Magnetization steps of spins 1/2 on a 15-site fragment of the face-centred cubic lattice

All 15 sites have spin s = 1/2. H = Σ J Sᵢ·Sⱼ over 26 bonds:
J = 1 on 1–3, 1–4, 2–5, 2–6, 3–4, 3–7, 4–7, 4–8, 5–6, 5–8, 5–9, 6–9, 7–8, 7–10, 7–11, 8–9, 8–11, 8–12, 9–12, 9–13, 10–11, 10–14, 11–14, 12–13, 12–15, 13–15
Bound the lowest energy E(S) of each total spin. With M the total Sᶻ, which M are provably the ground state's in H − hM?

Bounds on E(S) are rounded outwards (lower ones down, upper ones up), and the largest ε is rounded up. Gaps, steps and percentages come from the printed numbers.

The polarized state has E(15/2) = 26×0.25 = 6.5. A magnon Σ uᵢS⁻ᵢ lowers this by ε if εuᵢ = Σⱼ J sⱼ(uᵢ − uⱼ). Here Σⱼ J sⱼ is 1 on {1,2,14,15}, 1.5 on {3,6,10,13}, 2 on {4,5,11,12}, 2.5 on {7,9} and 3 on {8}, which leads to ε(ε³ − (9/2)ε² + (23/4)ε − 13/8)²(ε⁴ − 7ε³ + 16ε² − (51/4)ε + 29/16)(ε⁴ − 10ε³ + (71/2)ε² − (105/2)ε + 435/16) = 0. The largest ε is the top root of ε⁴ − 10ε³ + (71/2)ε² − (105/2)ε + 435/16, just under 3.7698. Magnons are bosons whose hard cores and SᶻSᶻ repulsion (J > 0) only raise the energy, so E(15/2 − k) ≥ 6.5 − 3.7698k, and ε is the saturation field.

For S = 9/2, split H − (8/3)M into solvable pieces, whose minima add up to a lower bound. S(A) sums the spins on the sites A, and a ⊗ b → c gives the sizes of two spins and of their sum. M′ is a piece's own M:
  (1/2) S₁·S₃ − (1/2)M′ is least at 1/2 ⊗ 1/2 → 0: (1/2)×(−3/4) − (1/2)×0 = −3/8; likewise S₂·S₆, S₁₀·S₁₄ and S₁₃·S₁₅
  (1/2) S₁·S₄ − (1/2)M′ is least at 1/2 ⊗ 1/2 → 0: (1/2)×(−3/4) − (1/2)×0 = −3/8; likewise S₂·S₅, S₁₁·S₁₄ and S₁₂·S₁₅
  (1/6) S₃·S₇ − (1/6)M′ is least at 1/2 ⊗ 1/2 → 0: (1/6)×(−3/4) − (1/6)×0 = −1/8; likewise S₆·S₉, S₇·S₁₀ and S₉·S₁₃
  (1/2) S₄·S₈ − (1/2)M′ is least at 1/2 ⊗ 1/2 → 0: (1/2)×(−3/4) − (1/2)×0 = −3/8; likewise S₅·S₈, S₈·S₁₁ and S₈·S₁₂
  (1/3) S₇·S(3,10) − (1/2)M′ is least at 1/2 ⊗ 1 → 1/2: (1/3)×(−1) − (1/2)×(1/2) = −7/12; likewise S₉·S(6,13)
  (1/4) S(1,3,4)² − (3/4)M′ is least at spin 1/2: (1/4)×(3/4) − (3/4)×(1/2) = −3/16; likewise S(2,5,6)², S(10,11,14)² and S(12,13,15)²
  (1/4) S(3,4,7)² − (3/4)M′ is least at spin 1/2: (1/4)×(3/4) − (3/4)×(1/2) = −3/16; likewise S(5,6,9)², S(7,10,11)² and S(9,12,13)²
  (1/4) S(4,7,8)² − (1/6)M′ is least at spin 1/2: (1/4)×(3/4) − (1/6)×(1/2) = 5/48; likewise S(5,8,9)², S(7,8,11)² and S(8,9,12)²
Bonds in several pieces get their full J: 2×1/2 = 1 on 1–3, 1–4, 3–4, 4–7, 4–8, 7–8; 1/2 + 1/3 + 1/6 = 1 on 3–7 (and bonds equivalent by symmetry). The pieces' fields total 3/4 + 2×1/2 = 7/4 on 1, 2, 14, 15; 2×3/4 + 2×1/2 + 1/6 = 8/3 on 3, 4, 5, 6, 10, 11, 12, 13; 2×3/4 + 1/2 + 4×1/6 = 8/3 on 7, 9; 4×1/2 + 4×1/6 = 8/3 on 8. The field missing on single spins costs at most 4×(11/12)×(1/2) = 11/6. Subtract the squares' s(s+1) terms, 27/4. The sum is −4×3/8 − 4×3/8 − 4×1/8 − 4×3/8 − 2×7/12 − 4×3/16 − 4×3/16 + 4×5/48 − 11/6 − 27/4 = −95/6, so at M = S, E(S) ≥ −95/6 + (8/3)S.

A moment bound minimizes ⟨H⟩ requiring only ⟨O†O⟩ ≥ 0 for spin polynomials O of a given degree (at degree 3, scalars and vectors on connected sites), and that S² acts as S(S+1) in the moments used. From degree 2 it also uses two facts about a sector's lowest state: ⟨[H, Sᵢ·Sⱼ×Sₖ]⟩ = 0, and ⟨[O, [H, O]]⟩ ≥ 0 for O = Σ c Sᵢ·Sⱼ. At S = 9/2 the sizes are 26 (<0.1 s), 686 (1 s) and 1706 (5 s) moments. Certified bounds on E(S), with the pieces retuned for each S:
S | multiplets | magnons ≥ | pieces ≥ | degree 1 ≥ | degree 2 ≥ | degree 3 ≥ | trial ≤
13/2 | 14 | 2.730 | 2.342 | −3.501 | 2.730 | 2.730 | 2.731
11/2 | 90 | −1.040 | −1.100 | −5.639 | 0.040 | 0.167 | 0.176
9/2 | 350 | −4.810 | −3.834 | −7.394 | −2.198 | −2.097 | −2.070
7/2 | 910 | −8.580 | −6.032 | −8.787 | −3.917 | −3.732 | −3.625
5/2 | 1638 | −12.349 | −7.657 | −9.835 | −5.316 | −5.101 | −4.978
3/2 | 2002 | −16.119 | −7.750 | −10.549 | −6.337 | −6.180 | −6.118
1/2 | 1430 | −19.889 | −7.750 | −10.936 | −6.821 | −6.772 | −6.766

Relative to the spectrum's width, about 6.5 + 6.766 = 13.266, the worst gaps to the trial energies are 98.9% for magnons (at S = 1/2), 20% for pieces (at S = 5/2), 47% for degree 1 (at S = 13/2), 2.5% for degree 2 (at S = 5/2) and 0.93% for degree 3 (at S = 5/2).

M = S is lowest wherever its trial energy − hS is below the lower bound − hS′ of every other spin S′. That proves these steps below saturation:
  M = 1/2 between h = 0 and −6.18 + 6.766 = 0.586
  M = 3/2 between h = −6.118 + 6.772 = 0.654 and −5.101 + 6.118 = 1.017
  M = 5/2 between h = −4.978 + 6.18 = 1.202 and −3.732 + 4.978 = 1.246
  M = 7/2 between h = −3.625 + 5.101 = 1.476 and −2.097 + 3.625 = 1.528
  M = 9/2 between h = −2.07 + 3.732 = 1.662 and 0.167 + 2.07 = 2.237
  M = 11/2 between h = 0.176 + 2.097 = 2.273 and 2.73 − 0.176 = 2.554
  M = 13/2 between h = 2.731 − 0.167 = 2.564 and 6.5 − 2.731 = 3.769
The widest of these, at 13/15 of the full M, spans 32% of the saturation field.